Anticommuting sets for the transverse-field Ising model on an infinite decorated chain of three sites per cell

Each site has a spin ½ with Pauli matrices X, Y, Z, and a string is a product of these. H is the sum of h over all shifts of the site numbers by multiples of 3. Enclose the ground-state energy per cell, e₀, for
  (a) h = −2Z₁Z₂ − Z₁Z₃ − Z₁Z₄ − 2Z₂Z₄ − 2Z₂Z₅ − Z₃Z₅ − 5X₁ − 5X₂ − 4X₃
  (b) h = −Z₁Z₂ − Z₁Z₃ − Z₁Z₄ − Z₂Z₄ − Z₂Z₅ − Z₃Z₅ − 4X₁ − 4X₂ − 4X₃
  (c) h = −3Z₁Z₂ − 3Z₁Z₃ + Z₁Z₄ + Z₂Z₄ − 2Z₂Z₅ − 2Z₃Z₅ − X₁ − 5X₂ − 5X₃

Bounds are rounded outwards (lower ones down, upper ones up). Percentages come from the rounded numbers as printed.

(a) Giving each term its own lowest eigenvalue, e₀ ≥ −23. After averaging the state over shifts, a string and its shifts have the same mean. These terms anticommute:
  Z₁Z₂ with X₁, X₂
  Z₁Z₃ with X₁, X₃
  Z₁Z₄ with X₁, X₄
  Z₂Z₄ with X₂, X₄
  Z₂Z₅ with X₂, X₅
  Z₃Z₅ with X₃, X₅
A sum Σ aP of mutually anticommuting strings squares to Σ a², so it is at least −√(Σ a²). Splitting the terms into such groups,
  −5X₁ − 2Z₁Z₂ ≥ −√(25 + 4) = −√29
  −5X₂ − 2Z₂Z₄ ≥ −√(25 + 4) = −√29
  −4X₃ − Z₁Z₃ ≥ −√(16 + 1) = −√17
  −Z₁Z₄ − 2Z₂Z₅ − Z₃Z₅ ≥ −4 (term by term)
and e₀ ≥ −4 − √17 − 2√29 ≥ −18.8935.

Putting a = ⟨P⟩ gives Σ⟨P⟩² ≤ 1 on any such set. These inequalities can be added with weights, even where the sets overlap. The weighted sets
  6 × {Z₁Z₂, X₁}
  4 × {Z₁Z₃, X₃}
  3 × {Z₁Z₄, X₁}
  5 × {Z₂Z₄, X₂}
  2 × {Z₂Z₄, X₄}
  6 × {Z₂Z₅, X₂}
  4 × {Z₃Z₅, X₃}
add up to 6⟨Z₁Z₂⟩² + 4⟨Z₁Z₃⟩² + 3⟨Z₁Z₄⟩² + 7⟨Z₂Z₄⟩² + 6⟨Z₂Z₅⟩² + 4⟨Z₃Z₅⟩² + 11⟨X₁⟩² + 11⟨X₂⟩² + 8⟨X₃⟩² ≤ 30. By Cauchy–Schwarz, with each squared coupling divided by its coefficient in that sum,
  ⟨h⟩² ≤ 30·(4/6 + 1/4 + 1/3 + 4/7 + 4/6 + 1/4 + 25/11 + 25/11 + 16/8) = 21445/77,
so e₀ ≥ −16.6886.

For an upper bound, take these blocks side by side (unnormalized, with Z = 1 on ↑), repeated every three sites:
  5|↑⟩ + 2|↓⟩ on site 1, with ⟨X₁⟩ = 20/29, ⟨Z₁⟩ = 21/29
  3|↑⟩ + |↓⟩ on site 2, with ⟨X₂⟩ = 3/5, ⟨Z₂⟩ = 4/5
  3|↑⟩ + 2|↓⟩ on site 3, with ⟨X₃⟩ = 12/13, ⟨Z₃⟩ = 5/13
A term's mean is the product of its parts' means in the blocks. This gives ⟨h⟩ = −2·(21/29)·(4/5) − (21/29)·(5/13) − (21/29)·(21/29) − 2·(4/5)·(21/29) − 2·(4/5)·(4/5) − (5/13)·(4/5) − 5·(20/29) − 5·(3/5) − 4·(12/13) ≤ −14.8484.

Hence −16.6886 ≤ e₀ ≤ −14.8484, a gap of 12% of the trial energy's depth below the spectrum's mean (at 0). A ring of 12 sites gives −15.226 (uncertified).

(b) Term by term, e₀ ≥ −18. Grouping the terms,
  −4X₁ − Z₁Z₂ ≥ −√(16 + 1) = −√17
  −4X₂ − Z₂Z₄ ≥ −√(16 + 1) = −√17
  −4X₃ − Z₁Z₃ ≥ −√(16 + 1) = −√17
  −Z₁Z₄ − Z₂Z₅ − Z₃Z₅ ≥ −3 (term by term)
and e₀ ≥ −3 − 3√17 ≥ −15.3694.

The weighted sets
  1 × {Z₁Z₂, X₁}
  1 × {Z₁Z₃, X₃}
  1 × {Z₁Z₄, X₁}
  1 × {Z₂Z₄, X₂}
  1 × {Z₂Z₅, X₂}
  1 × {Z₃Z₅, X₃}
add up to ⟨Z₁Z₂⟩² + ⟨Z₁Z₃⟩² + ⟨Z₁Z₄⟩² + ⟨Z₂Z₄⟩² + ⟨Z₂Z₅⟩² + ⟨Z₃Z₅⟩² + 2⟨X₁⟩² + 2⟨X₂⟩² + 2⟨X₃⟩² ≤ 6. By Cauchy–Schwarz,
  ⟨h⟩² ≤ 6·(1 + 1 + 1 + 1 + 1 + 1 + 16/2 + 16/2 + 16/2) = 180,
so e₀ ≥ −6√5 ≥ −13.4165.

For an upper bound, take these blocks side by side, repeated every three sites:
  5|↑↑⟩ + 4|↑↓⟩ + 3|↓↑⟩ + 3|↓↓⟩ on sites 1 and 3, with ⟨X₁⟩ = 54/59, ⟨Z₁⟩ = 23/59, ⟨X₃⟩ = 58/59, ⟨Z₃⟩ = ⟨Z₁Z₃⟩ = 9/59
  3|↑⟩ + 2|↓⟩ on site 2, with ⟨X₂⟩ = 12/13, ⟨Z₂⟩ = 5/13
This gives ⟨h⟩ = −(23/59)·(5/13) − 9/59 − (23/59)·(23/59) − (5/13)·(23/59) − (5/13)·(5/13) − (9/59)·(5/13) − 4·(54/59) − 4·(12/13) − 4·(58/59) ≤ −12.0965.

Hence −13.4165 ≤ e₀ ≤ −12.0965, a gap of 11% of the trial energy's depth below the spectrum's mean (at 0). A ring of 12 sites gives −12.489.

(c) Term by term, e₀ ≥ −23. Grouping the terms,
  −X₁ + Z₁Z₄ ≥ −√(1 + 1) = −√2
  −5X₂ − 3Z₁Z₂ ≥ −√(25 + 9) = −√34
  −5X₃ − 3Z₁Z₃ ≥ −√(25 + 9) = −√34
  Z₂Z₄ − 2Z₂Z₅ − 2Z₃Z₅ ≥ −5 (term by term)
and e₀ ≥ −5 − √2 − 2√34 ≥ −18.0762.

The weighted sets
  3 × {Z₁Z₂, X₂}
  3 × {Z₁Z₃, X₃}
  1 × {Z₁Z₄, X₁}
  1 × {Z₂Z₄, X₂}
  2 × {Z₂Z₅, X₂}
  2 × {Z₃Z₅, X₃}
add up to 3⟨Z₁Z₂⟩² + 3⟨Z₁Z₃⟩² + ⟨Z₁Z₄⟩² + ⟨Z₂Z₄⟩² + 2⟨Z₂Z₅⟩² + 2⟨Z₃Z₅⟩² + ⟨X₁⟩² + 6⟨X₂⟩² + 5⟨X₃⟩² ≤ 12. By Cauchy–Schwarz,
  ⟨h⟩² ≤ 12·(9/3 + 9/3 + 1 + 1 + 4/2 + 4/2 + 1 + 25/6 + 25/5) = 266,
so e₀ ≥ −√266 ≥ −16.3096.

For an upper bound, start from the state with X₁ = X₂ = X₃ = 1, repeated every three sites. With c = cos θ and s = sin θ, U = exp(iθG/2) has U†PU = cP + i·sPG if P anticommutes with G. Apply U, with all its repeats, in turn for
  G = Y₁Z₂, c₁ = 15/17, s₁ = 8/17
  G = Z₁Y₃, c₂ = 15/17, s₂ = 8/17
  G = Z₃Y₅, c₃ = 40/41, s₃ = 9/41
Only products of the fixed strings have nonzero means in the starting state, so ⟨Z₁Z₂⟩ = s₁c₃ = 320/697, ⟨Z₁Z₃⟩ = s₂ = 8/17, ⟨Z₁Z₄⟩ = ⟨Z₂Z₄⟩ = 0, ⟨Z₂Z₅⟩ = c₁s₁s₂c₃s₃ = 345600/8258753, ⟨Z₃Z₅⟩ = c₁s₃ = 135/697, ⟨X₁⟩ = c₁c₂ = 225/289, ⟨X₂⟩ = c₁c₃ = 600/697, ⟨X₃⟩ = c₂c₃ = 600/697. This gives ⟨h⟩ = −3·(320/697) − 3·(8/17) − 2·(345600/8258753) − 2·(135/697) − 225/289 − 5·(600/697) − 5·(600/697) ≤ −12.6470.

Hence −16.3096 ≤ e₀ ≤ −12.6470, a gap of 29% of the trial energy's depth below the spectrum's mean (at 0). A ring of 12 sites gives −13.009.